Classical spins with Kitaev terms on the diamond lattice, with J₁ and K₂

The infinite diamond lattice has sites (0,0,0), (1,1,1), repeated with periods (2,2,0), (2,0,2) and (0,2,2), with metric R² = x² + y² + z². Each site has a classical unit vector S in three dimensions, and each pair of class 1 has the energy J₁ S·S′ and each pair of class 2 has the energy K₂ S_γS′_γ. For the separation (x, y, z) from S to S′, n is the shortest integer vector along it, and γ is the axis on which n vanishes.

class | R² | example | pairs per site
1 | 3 | (0,0,0) to (1,1,1) | 2
2 | 8 | (0,0,0) to (2,2,0) | 6

Bound the ground-state energy per site, E₀, for (J₁, K₂) = (−4, 3), (−2, 1), (4, −3) and (2, 1).

Decimal bounds are rounded outwards (lower ones down, upper ones up). Gaps come from the printed bounds.

The Luttinger–Tisza method relaxes |S| = 1 on every site to ⟨|S|²⟩ = 1 on average. The energy is then a quadratic form in Fourier modes, so E₀ ≥ min λ(k), where λ is the lowest eigenvalue of Λ = ½ Σ M e^(ik·r), summed over the separations r from one sublattice to another, with M the matrix of a bond S·MS′. Here k·r = ux + vy + wz, and the sublattices are those of (0,0,0) and (1,1,1). The nonzero upper entries are
Λ(1x,1x) = Λ(2x,2x) = 2K₂ cos 2v cos 2w
Λ(1x,2x) = Λ(1y,2y) = Λ(1z,2z) = 2J₁(cos u cos v cos w − i sin u sin v sin w)
Λ(1y,1y) = Λ(2y,2y) = 2K₂ cos 2u cos 2w
Λ(1z,1z) = Λ(2z,2z) = 2K₂ cos 2u cos 2v

Symmetric points of the zone, with some exact eigenvalues, are:
k₁ = (0°, 0°, 0°): 2K₂ − 2J₁ (×3), 2J₁ + 2K₂ (×3)
k₂ = (90°, 0°, 0°): −2K₂ (×4), 2K₂ (×2)
k₃ = (90°, 45°, 0°): −2K₂ (×2), 0 (×4)
k₄ = (45°, 45°, 45°): −J₁ (×3), J₁ (×3)

For (−4, 3), the largest singular value of M is 4 in class 1 and 3 in class 2, so term by term E₀ ≥ −2·4 − 6·3 = −26.
In floating point, λ = −2, −6, −6, −4 at the symmetric points. The least found is −22/3, at k = (70.5°, 0°, 0°). A grid of N steps along each reciprocal period misses at most B(2π/N)²/8, where B sums bounds on Λ's second derivatives in those phases. With B = 27/2, the grids N = 8, 64, 8192 (refined only where needed, in interval arithmetic) have the least λ = −7.3041, −7.3332, −22/3, and so prove E₀ ≥ −8.4, −7.350, −7.3334, in 2 s.
Coplanar spins, optimized in the 6-site cell with periods (2,2,0), (2,−2,0), (2,0,6) (directions not listed), have energies per site, coupling by coupling, of (−3.9999999, −2.9999999) and E ≤ −6.9999. Coplanar spins at azimuth k·r + φ on the site at r (one φ for each sublattice), with k = (70.5°, 0°, 0°), φ = (0°, 0°), all at polar angle 90° (as whenever none is given), turning right-handedly about (1,0,0) and averaged over a common phase, have energies (−2.67045, −4.66288) and E ≤ −7.3333. So −7.3334 ≤ E₀ ≤ −7.3333. Relative to the size of the upper bound, the gaps were 255% (terms) and 0.0014% (Luttinger–Tisza, all from the grid and rounding).

For (−2, 1), the largest singular value of M is 2 in class 1 and 1 in class 2, so term by term E₀ ≥ −2·2 − 6·1 = −10.
Here λ = −2, −2, −2, −2 at the symmetric points. The least found is −3, at k = (60°, 0°, 0°). With B = 21/4, the grids N = 8, 64, 8192 have the least λ = −2.9449, −2.9992, −3, and so prove E₀ ≥ −3.35, −3.0056, −3.0001, in 2 s.
Coplanar spins with k = (60°, 0°, 0°), φ = (0°, 0°), turning right-handedly about (1,0,0) and averaged over a common phase, have energies (−2, −1) and E = −3. So −3.0001 ≤ E₀ ≤ −3. The gaps were 233% (terms) and 0.0033% (Luttinger–Tisza, all from the grid and rounding).

For (4, −3), the largest singular value of M is 4 in class 1 and 3 in class 2, so term by term E₀ ≥ −2·4 − 6·3 = −26.
Here λ = −14, −6, 0, −4 at the symmetric points. The least found is −14, at k₁. With B = 27/2, the grids N = 8, 64, 8192 each have the least λ = −14, and so prove E₀ ≥ −15.1, −14.017, −14.0001, in 0.3 s.
Collinear spins with periods (2,2,0), (2,0,2), (0,2,2), pointing along [0,−1,0] at (0,0,0); [0,1,0] at (1,1,1), have energies (−8, −6) and E = −14. So −14.0001 ≤ E₀ ≤ −14. The gaps were 86% (terms) and 0.00071% (Luttinger–Tisza, all from the grid and rounding).

For (2, 1), the largest singular value of M is 2 in class 1 and 1 in class 2, so term by term E₀ ≥ −2·2 − 6·1 = −10.
Here λ = −2, −2, −2, −2 at the symmetric points. The least found is −3, at k = (60°, 0°, 0°). With B = 21/4, the grids N = 8, 64, 8192 have the least λ = −2.9449, −2.9992, −3, and so prove E₀ ≥ −3.35, −3.0056, −3.0001, in 1 s.
Coplanar spins with k = (120°, 0°, 0°), φ = (0°, 0°), turning right-handedly about (1,0,0) and averaged over a common phase, have energies (−2, −1) and E = −3. So −3.0001 ≤ E₀ ≤ −3. The gaps were 233% (terms) and 0.0033% (Luttinger–Tisza, all from the grid and rounding).